Inner projections for two electrons on a 3-sphere

Two electrons on the surface of a 3-sphere in ℝ⁴ have H = −½(∇₁² + ∇₂²) + V, with V = 0.8/r along the chord r, for unit radius. For a radius of 0.8 bohr the energy is E/0.64 hartree. E is the second level of symmetry ³P°, whose states are functions of r times z₁ − z₂.

Bounds are rounded outwards (lower ones down, upper ones up). Gaps come from the printed numbers.

Write the state as f(r) times the free state with orbital momenta 0 and 1. On f, H = 3/2 + K + V, and means ⟨…⟩ have the weight r⁴(4 − r²)^(1/2) on [0, 2]. Here Krᵏ = ¼k(k + 6) rᵏ − k(k + 3) rᵏ⁻², so Kr = −4/r + (7/4)r and Kr² = −10 + 4r². Its levels are 0, 4, 10, 18, … ⟨Krᵏ⟩ = 0 and ⟨r⟩ = μ = (512/105)/π ≈ 1.552140 give ⟨r⁻¹⟩ = (7/16)μ, ⟨r²⟩ = 5/2, ⟨r³⟩ = (8/3)μ, ⟨r⁴⟩ = 7 and ⟨r⁵⟩ = (256/33)μ.

Schwarz's inequality gives V ≥ |g⟩⟨g|/⟨g²/V⟩ for any g. Choosing g = (K − ε)f makes this weaker repulsion solvable: it lifts as many of K's levels above ε as the quadratic form G = ⟨fg⟩ + ⟨g²/V⟩ has negative directions. Try f = 1 − (2/5)r², with Kf = 4 − (8/5)r² and 1/V = r/0.8:
⟨f²⟩ = ⟨1 − (4/5)r² + (4/25)r⁴⟩ = 1 − 2 + 28/25 = 3/25
⟨rf²⟩ = ⟨r − (4/5)r³ + (4/25)r⁵⟩ = μ − (32/15)μ + (1024/825)μ = (89/825)μ.
So G ≈ 0.20930(ε − 4)² − 0.12000(ε − 4), negative from 4.000 to 4.573. Hence E − 3/2 ≥ 4.573.

At ε = 4.656, one of two levels must be lifted:
f = 1 + 0.361r − 0.619r²
g = −1.444/r + 1.534 − 1.049066r + 0.406064r²
⟨fg⟩ ≈ ⟨−1.444/r + 1.012716 + 0.398544r − 0.9221948r² + 0.795961r³ − 0.2513536r⁴⟩ ≈ −0.119701
⟨g²/V⟩ ≈ ⟨2.60642/r − 5.53774 + 6.728573r − 5.489059r² + 2.93293r³ − 1.06497r⁴ + 0.20611r⁵⟩ ≈ 0.119675.
G ≈ −0.000026 < 0, so E − 3/2 ≥ 4.656. Bazley's projection on 2, 3, 4, 8 and 16 of K's eigenfunctions gives 4.601, 4.644, 4.6535, 4.65873 and 4.659206.

Building f from the first n of 1, r, r², …, with Rayleigh–Ritz in the same, encloses E − 3/2. Gaps are relative to V's shift of this level, about 0.659.
n | lower | upper | gap | time
3 | 4.6562 | 4.6595 | 0.50% | 10 ms
4 | 4.659230 | 4.659248 | 0.0027% | 10 ms
6 | 4.6592464503 | 4.6592464542 | 5.9×10⁻⁷% | 20 ms
So 6.1592464503 ≤ E ≤ 6.1592464542.